Moment hierarchy for the mixed-spin (5/2, 1/2) Heisenberg model on the square-kagome lattice, J = (1, 0.8)

Spins 5/2 (A sites) and 1/2 (B sites) sit on the infinite square-kagome lattice (corner-sharing triangles around squares and octagons). Its 2D cell has six sites (A1, A2, B1 to B4), and B2(0,1) is B2 shifted by (0,1) cells. Each cell's twelve bonds form two symmetry classes:
class 1, J₁ = 1: A1–B1, A1–B2(0,1), A1–B3, A1–B4(0,1), A2–B1(−1,0), A2–B2(−1,0), A2–B3, A2–B4 (making a connected net)
class 2, J₂ = 0.8: B1–B2, B1–B3, B2–B4, B3–B4 (making squares)
H = Σ J Sᵢ·Sⱼ counts each bond once, with ħ = 1. Bound the ground-state energy per site, e.

Bounds and proved ranges are rounded outwards (lower ends down, upper ends up), and a tiny safety margin can shift even round values. Gaps and percentages come from the printed numbers.

Let c₁, c₂ be the means of ⟨S·S⟩ over each class. Then e = (4/3)c₁ + (8/15)c₂. Squares give a first bound. Their four-spin terms cancel by S×S = iS, and an unbonded pair is given its extreme S·S.
Let S be B1's spin, and L₁ the sum over A1, A2(1,0) and L₂ the sum over B2, B3. For U = −6S − 0.5 L₁ − 0.2 L₂ + iS×(L₁ + 0.4 L₂) and V = 3 + S·(L₁ + 0.4 L₂),
  0 ≤ U†·U + V² = 36 + 22S·L₁ + 9.28 S·L₂ + L₁² + 0.8 L₁·L₂ + 0.16 L₂².
On average S·L₁ = 2c₁, S·L₂ = 2c₂, L₁² ≤ 30, L₁·L₂ ≤ 2.5 + 2c₁ and L₂² ≤ 2, so 45.6 c₁ + 18.56 c₂ ≥ −68.32.
Multiplying by 0.02924 gives e ≥ −1.99768 + R, with the remainder R = −0.00002 c₁ − 0.00937 c₂ (rounded away from zero). Since c₁ ≤ 5/4 and c₂ ≤ 1/4, R ≥ −0.00237. So e ≥ −2.0001.

Any state bounds e from above. These repeat a unit along the given cell vectors, perhaps with commuting or disjoint gates on top, so that interval arithmetic can evaluate them on the infinite lattice.
optimized unit | repeated by | e ≤
six unentangled spins | (1,0) (0,1) | −1.5333
six spins with 12 commuting gates exp(−iθSᶻSᶻ), one a bond, in local axes | (1,0) (0,1) | −1.8031
one 10-site and one 8-site cluster | (1,1) (1,−2) | −1.7377
one 10-site and one 8-site cluster joined by five 3-site gates | (1,1) (1,−2) | −1.8412

The matrix ⟨P†Q⟩ over any list of operators is positive semidefinite in every state. A ground state averaged over symmetries keeps its energy, so entries can be equated under translations and 8 point operations, and many vanish or coincide by spin symmetries and time reversal. Optimizing over the remaining entries, or moments, is a semidefinite program, whose dual certificate is verified in interval arithmetic. Lists are centred on A1 and B1, with 1 included, and reach is the sum of an operator's sites' distances from the centre, in bonds. For example, with A1, B1, B3 as sites 0 to 2, the matrix's real part, summed over components, includes
P \ Q | S₀ | S₁ | S₂ | iS₀×S₁ | iS₀×S₂
S₀ | 35/4 | c₁ | c₁ | −c₁ | −c₁
S₁ | c₁ | 3/4 | c₂ | c₁ | 0
S₂ | c₁ | c₂ | 3/4 | 0 | c₁
iS₀×S₁ | −c₁ | c₁ | 0 | 35/8 − (1/2)c₁ | (35/4)c₂ − Re⟨(S₀·S₁)(S₀·S₂)⟩
iS₀×S₂ | −c₁ | 0 | c₁ | (35/4)c₂ − Re⟨(S₀·S₁)(S₀·S₂)⟩ | 35/8 − (1/2)c₁

rung | operators added (how many at each centre) | moments | e ≥ | relative gap to −1.8412 | uncertified c₁, c₂ | seconds
1 | Sᵢ to reach 1 (5+5) | 7 | −3.0157 | 64% | −2.562, 0.750 | <0.1
2 | Sᵢ to reach 4 (41+41) | 72 | −3.0157 | 64% | −2.562, 0.750 | <0.1
3 | Sᵢ·Sⱼ on bonds to reach 5 (32+30) | 164 | −2.0171 | 9.6% | −1.605, 0.231 | <0.1
4 | Sᵢ×Sⱼ on bonds to reach 6 (36+38) | 379 | −1.9064 | 3.5% | −1.514, 0.210 | 0.2
5 | rank-2 SᵢSⱼ on bonds to reach 5 (32+30) | 379 | −1.9064 | 3.5% | −1.514, 0.210 | 0.2
6 | products of spins two steps apart to reach 3 (60+63) | 946 | −1.8577 | 0.90% | −1.474, 0.202 | 0.7
7 | three-spin products to reach 3 (56+56) | 1389 | −1.8506 | 0.51% | −1.470, 0.205 | 2
8 | Sᵢ to reach 5 (61+59); Sᵢ·Sⱼ on bonds to reach 8 (70+70); Sᵢ×Sⱼ on bonds to reach 12 (148+150); rank-2 SᵢSⱼ on bonds to reach 8 (70+70); products of spins two steps apart to reach 7 (282+291); three-spin products to reach 5 (120+116) | 6918 | −1.8489 | 0.42% | −1.468, 0.204 | 130
Rank 2 is the symmetric traceless part of the tensor product, and pairs two steps apart get all three products. Three-spin products live on connected triples, as Sᵢ(Sⱼ·Sₖ) and Sᵢ·(Sⱼ×Sₖ). The levels of a two-arm star require 2c₁ ≥ −3, but rungs 1, 2, 3, 4 and 5 have −5.124, −5.124, −3.210, −3.028 and −3.028. Rung 6 has −2.948.

Starting from rung 7's −1.8506, each group of operators is either dropped or extended by one shell, and the extensions' gains were used to choose rung 8:
operators | e ≥ if dropped | next reach (how many) | moments | e ≥ if extended
Sᵢ | −1.8593 | 5 (61+59) | 1647 | −1.8506
Sᵢ·Sⱼ on bonds | −1.8511 | 6 (36+38) | 1439 | −1.8506
Sᵢ×Sⱼ on bonds | −1.8644 | 7 (56+58) | 1655 | −1.8499
rank-2 SᵢSⱼ on bonds | −1.8506 | 6 (36+38) | 1439 | −1.8506
products of spins two steps apart | −1.8535 | 4 (108+102) | 1842 | −1.8501
three-spin products | −1.8577 | 4 (88+92) | 2024 | −1.8504
Dropping Sᵢ×Sⱼ on bonds costs most, 0.0138 or 147% of that rung's gap. Of the extensions that were run, that of Sᵢ×Sⱼ on bonds gains most, 0.0007 or 7.4% of that rung's gap. Adding Sᵢ·Sⱼ on bonds gained 0.9986 at first, but only 0.0005 of that is lost by dropping them now.

Rung 8 raises the −2.0001 worked out above to −1.8489, with a separate certificate that isn't printed. So −1.8489 ≤ e ≤ −1.8412, which is 0.3079 to 0.3156 below the unentangled state's −1.5333. Diagonalizing 12 sites with periods (1,1) (1,−1) gives an uncertified −1.8589, which the lower bound rules out for the infinite lattice. Minimizing and maximizing a mean under rung 7 and e ≤ −1.8412 bounds it too.
symmetry-averaged mean | rung 8, uncertified | best trial state | proved range
c₁ | −1.468 | −1.464 | −1.473 to −1.452
c₂ | 0.204 | 0.207 | 0.178 to 0.225
S·S on A1–B2 (2 steps) | −0.951 | not run | −1.088 to −0.796
S·S on A1–A2 (2 steps) | 5.664 | not run | 5.394 to 5.896
S·S on A1–B1(−1,0) (3 steps) | −0.991 | not run | −1.145 to −0.812
S·S on A1–A1(0,1) (3 steps) | 5.444 | not run | 4.671 to 5.870
S·S on A1–A1(1,0) (4 steps) | 5.513 | not run | not run

At other values of J₂, rung 7 and a state with commuting gates, its repeating unit and angles chosen afresh for each row, give these bounds, beside the rung's uncertified means:
J₂ | e ≥ | e ≤ | relative gap | c₁ | c₂ | S·S on A1–B2
0.2 | −1.9346 | −1.8915 | 2.3% | −1.47 | 0.21 | −1.02
0.4 | −1.9062 | −1.8619 | 2.4% | −1.47 | 0.21 | −1.00
0.6 | −1.8781 | −1.8325 | 2.5% | −1.47 | 0.21 | −0.98
1 | −1.8235 | −1.7739 | 2.8% | −1.47 | 0.20 | −0.93
1.2 | −1.7971 | −1.7447 | 3.0% | −1.47 | 0.20 | −0.91
1.6 | −1.7464 | −1.6869 | 3.5% | −1.46 | 0.18 | −0.84